Quantum bond vibrations in a C₁₈H₁₂²⁻ skeleton with two five-membered rings, one six-membered ring and one eight-membered ring

In a Su–Schrieffer–Heeger model without Coulomb terms, 20 π electrons in all, each of spin ½, move on 18 carbon atoms, bonded along 1–2–3–4–5–6–7–8–1, 3–18–17–16–4, 5–12–13–14–15–11–12, 6–9–10–11. The one-electron matrix h has −t on each of the 21 bonds, and each t is the coordinate of its own untruncated oscillator, with the potential (t − 1)²/κ and the quantum ω. In units of an unstrained bond's hopping, κ = 0.4 and ω = 0.1. Enclose the ground energy E, counted from the free oscillators' zero-point energy.

Bounds are rounded outwards (lower ones down, upper ones up), and both terms of a bond's energy are rounded so as to lower it. The tables' gaps come from the printed numbers.

At t = 1, det(x + h) = x(x² + x − 1)(x¹⁵ − x¹⁴ − 19x¹³ + 18x¹² + 143x¹¹ − 129x¹⁰ − 546x⁹ + 473x⁸ + 1118x⁷ − 939x⁶ − 1179x⁵ + 968x⁴ + 541x³ − 437x² − 59x + 48). The occupied Hückel levels are −2.503, −2.165, −1.831, −1.575, −1.305, −1.053, −0.749, −0.618, −0.399, 0, which before rounding give −24.395. A Lewis structure that doubles 1–8, 2–3, 4–16, 5–12, 6–7, 9–10, 11–15, 13–14, at t = 1.4, gives E ≤ −8·2.4 = −19.2.

At any geometry the electrons' energy is at least −tr|X| + 2μ, with X = h − μ, and tr|X| ≤ tr(A + XA⁻¹X)/2 for every matrix A > 0. That is quadratic in the t's, so H lies above a set of softened harmonic oscillators. For μ = 0 and a diagonal A, each atom adds −A/2. A bond gains −ct², with c the mean of 1/A on its two atoms, and its ground energy is −c/(1 − κc) + (ω/2)(√(1 − κc) − 1).
A = 1.9, as in McClelland's bound, gives E ≥ −18·0.95 − 21(0.6667 + 0.0056) = −31.2183. Better, take A = 1.8 on the twelve atoms with two bonds and 2.2 on the six atoms with three bonds:
eight bonds of type 2–2: c = 5/9, 1 − κc = 7/9, energy −0.7143 − 0.006
eight bonds of type 2–3: c = 50/99, 1 − κc = 79/99, energy −0.633 − 0.0054
five bonds of type 3–3: c = 5/11, 1 − κc = 9/11, energy −0.5556 − 0.0048
So E ≥ −(12·1.8 + 6·2.2)/2 − 8·0.7203 − 8·0.6384 − 5·0.5604 = −31.0716.

From above, relaxing the bonds to t = 1 + κp, with p the bond order, moves the levels to −3.05, −2.67, −2.26, −1.96, −1.62, −1.31, −0.90, −0.77, −0.53, −0.09, at an elastic cost of 2.972. From the unrounded levels, that determinant gives E ≤ −27.349, and mixing in states with one phonon and one electron–hole pair gives E ≤ −27.394 (50 ms). The unrounded levels' HOMO–LUMO gap goes from 0.394 to 0.664. The tables give upper minus lower bound relative to the upper bound's gain over Hückel, here 2.999. The choice A = |X|, with μ at the Fermi level, makes the inequality exact at one geometry. At the relaxed one its diagonal is 1.62, 1.56, 1.92, 1.89, 1.83, 1.91, 1.56, 1.61, 1.64, 1.61, 1.96, 1.94, 1.59, 1.69, 1.59, 1.62, 1.67, 1.61. The first two rows are worked above, and each later bound is a separate certificate with a full matrix A.
A | E ≥ | gap
a number | −31.2183 | 128%
by number of bonds | −31.0716 | 123%
|X| with every t ≈ 1.23 | −27.793 | 13%
|X| at the relaxed geometry | −27.557 | 5.4%
optimized (70 ms) | −27.552 | 5.3%

At the relaxed geometry the comparison potential touches the true one and is convex, so for classical nuclei that geometry is the global minimum (to 10⁻⁶ in energy). The optimized A leaves frequencies of 0.65 to 0.90 times ω. Against the determinant it loses 0.203, 2.2% of that in the potential's minimum and 97.8% in zero-point energy, while the phonon admixture gains 0.045. Uncertified:
bonds | Hückel p | relaxed t | mean t in the lower bound
1–2 | 0.79 | 1.33 | 1.32
1–8 | 0.47 | 1.17 | 1.18
2–3 | 0.43 | 1.16 | 1.16
3–4 | 0.54 | 1.22 | 1.21
3–18 | 0.60 | 1.24 | 1.24
4–5 | 0.37 | 1.14 | 1.15
4–16 | 0.62 | 1.25 | 1.25
5–6 | 0.60 | 1.25 | 1.24
5–12, 10–11 | 0.54 | 1.21 | 1.21
6–7 | 0.42 | 1.15 | 1.16
6–9, 12–13 | 0.56 | 1.22 | 1.22
7–8 | 0.80 | 1.33 | 1.32
9–10 | 0.72 | 1.30 | 1.29
11–12 | 0.48 | 1.19 | 1.19
11–15 | 0.58 | 1.23 | 1.23
13–14 | 0.67 | 1.27 | 1.26
14–15, 17–18 | 0.65 | 1.26 | 1.26
16–17 | 0.63 | 1.25 | 1.25

one change | range of relaxed t | E ≥, relaxed A | E ≥, optimized A | E ≤ | gap
ω = 0.03 | as above | −27.412 | −27.411 | −27.363 | 1.6%
ω = 0.3 | as above | −27.972 | −27.933 | −27.472 | 15%
ω = 0.5 | as above | −28.387 | −28.290 | −27.538 | 24%
ω = 1 | as above | −29.425 | −29.116 | −27.665 | 44%
κ = 0.1 | 1.04 to 1.08 | −25.191 | −25.191 | −25.143 | 6.4%
κ = 0.2 | 1.07 to 1.16 | −25.983 | −25.981 | −25.893 | 5.9%
κ = 0.3 | 1.11 to 1.25 | −26.771 | −26.767 | −26.643 | 5.5%
κ = 1.2 | 1.37 to 2.07 | −33.818 | −33.804 | −33.450 | 3.9%
κ = 1.5 | 1.44 to 2.36 | unstable | −36.155 | −35.744 | 3.6%